The lowest energy per electron in the attractive Hubbard model on the pyrochlore lattice

Spin-½ electrons move on an infinite three-dimensional lattice with sites A, B, C and D in each cell. Each cell's bonds, with the far end's cell offset in brackets, are A–B, A–C, A–D, B–C, B–D, C–D, B–A(1,0,0), C–A(0,1,0), D–A(0,0,1), B–D(1,0,−1), B–C(1,−1,0), C–D(0,1,−1). Each site has six bonds.

  H = −Σ_bonds t T_ij + Σ_sites U d_i,

with T_ij = Σ_σ (c†_iσ c_jσ + h.c.), n_i = n_i↑ + n_i↓ and d_i = n_i↑ n_i↓. Here t = 1 and U = −4. What is the least x = x_c for which H + xN ≥ 0 at every electron number N? Then −x_c is the infimum of the energy per electron.

Bounds are rounded outwards (lower ones down, upper ones up), and Lanczos's values of Δ up; a tiny safety margin can shift even round values. Percentages come from the printed bounds.

A lower bound on x_c. A pair of energy Δ shows that x_c ≥ −Δ/2. At wave vector k the one-electron levels solve ε⁴ − (12 + 2 cos k₁ + 2 cos k₂ + 2 cos k₃ + 2 cos(k₁ − k₃) + 2 cos(k₁ − k₂) + 2 cos(k₂ − k₃))ε² + (16 + 8 cos k₁ + 8 cos k₂ + 8 cos k₃ + 8 cos(k₁ − k₃) + 8 cos(k₁ − k₂) + 8 cos(k₂ − k₃))ε − 8 cos k₁ − 8 cos k₂ − 8 cos k₃ − 8 cos(k₁ − k₃) − 8 cos(k₁ − k₂) − 8 cos(k₂ − k₃) = 0. Apply c†_A↑ c†_A↓ + c†_B↑ c†_B↓ + c†_C↑ c†_C↓ + c†_D↑ c†_D↓, summed over the cells R with phase exp(ik·R) at k = (0, 0, 0), to the empty lattice. Lanczos's recursion from this state has the diagonal elements −4, −4, −4, −60/11, ≈−4.1744 and squared couplings 24, 12, 44/3, 4204/363. Numbers marked ≈ are rounded from exact fractions, which the later steps use. Two vectors give Δ = −4 − √(0 + 24) ≤ −8.8989, and further ones −10.0000, −10.6839 and −11.0476.
A larger basis has every configuration, up to translation, that H reaches in a few steps from a pair within one site. With 100 of them, the lowest Δ is about −10.000 at k = (0, 0, 0), −9.745 at (0, 0, π/2), −9.368 at (0, 0, π), −9.640 at (0, π/2, π/2), −9.165 at (0, π, π/2), −8.629 at (0, π, π) and −9.581 at (2π/3, 2π/3, 2π/3). At k = (0, 0, 0) the proved bounds are:
steps | configurations | x_c is at least
1 | 28 | 4.4494
2 | 100 | 4.9999
3 | 292 | 5.3590
4 | 604 | 5.5349
One electron at k = (0, 0, 0) has energy at most −6.0000, so x_c ≥ 6, which is better.

An upper bound. Spread the terms of one cell of H + xN over equivalent places in a cluster operator h. The whole is then a positive sum of symmetric copies of h, so if the empty state is lowest in each, it is an exact ground state. The table has the least x for which this was proved, with each type of term's total shared equally and with the shares optimized. All sites are equivalent. Sites are named by position, so B100 is site B of cell (1,0,0).
row | sites | bonds | equal weights | optimized | excess over 6 | seconds
(a) | A000 B000 | 1 | 7.083 | 7.083 | 18% | <0.1
(b) | A000 B000 C000 | 3 | 6.773 | 6.773 | 13% | <0.1
(c) | A000 B000 C000 D000 | 6 | 6.606 | 6.606 | 10% | <0.1
(d) | A000 B000 C000 D000 A001 | 7 | 7.186 | 6.501 | 8.4% | 0.1
(e) | A001 B001 C001 D001 D010 A011 | 9 | 7.046 | 6.427 | 7.1% | 0.3
(f) | A011 B011 C011 D011 C101 D110 A111 | 12 | 6.834 | 6.373 | 6.2% | 0.9
(g) | A011 B011 C011 D011 A012 C101 D110 A111 | 13 | 7.231 | 6.334 | 5.6% | 5

Row (a), with sites numbered from 1 as listed, has bonds 12. At x = 7.09, take
  h = −12 T_12 − 16(d_1 + d_2)/2 + 28.36(n_1 + n_2)/2.
With 1, 2, … electrons the lowest levels are all positive: about 2.18, 0.03, 22.54, 40.72. So x_c ≤ 7.09. The table's 7.083 has a separate certificate, not shown, with less rounded coefficients.

Row (b) has bonds 12 13 23. At x = 6.78, take
  h = −12(T_12 + T_13 + T_23)/3 − 16(d_1 + d_2 + d_3)/3 + 27.12(n_1 + n_2 + n_3)/3.
The levels are all positive: about 1.04, 0.02, 11.21, 19.03, 30.53, 38.24. So x_c ≤ 6.78. The table's 6.773 has a separate certificate.

Row (d) has bonds 12 13 14 23 24 34 45. At x = 6.51, take
  h = −4.615(T_12 + T_13 + T_23)/3 − 6.688(T_14 + T_24 + T_34)/3 − 0.697 T_45 − 11.033(d_1 + d_2 + d_3)/3 − 5.642 d_4 + 0.675 d_5 + 17.479(n_1 + n_2 + n_3)/3 + 8.367 n_4 + 0.194 n_5.
The levels are all positive: about 0.02, 0.02, 0.39, 1.28, 7.56, 11.57, 17.98, 21.94, 30.83, 36.08. So x_c ≤ 6.51. The table's 6.501 has a separate certificate.

Row (e) has bonds 12 13 14 23 24 34 35 36 56. At x = 6.43, take
  h = −0.164(T_12 + T_14 + T_24)/3 − 7.191(T_13 + T_23 + T_34)/3 − 4.695(T_35 + T_36)/2 + 0.05 T_56 − 4.058(d_1 + d_2 + d_4)/3 − 9.605 d_3 − 2.337(d_5 + d_6)/2 + 7.583(n_1 + n_2 + n_4)/3 + 13.574 n_3 + 4.563(n_5 + n_6)/2.
The levels are all positive: about 0.26, 0.005, 1.99, 3.27, 5.25, 6.64, 8.83, 10.18, 12.49, 13.76, 27.40, 35.44. So x_c ≤ 6.43. The table's 6.427 has a separate certificate.

Row (g) is best, and equal weights reach only 6.606. Result: 6 ≤ x_c ≤ 6.334. So no larger complex can lie more than 0.334 per electron below the best of the trial states. The upper bound comes from row (g), by a separate certificate that is not shown.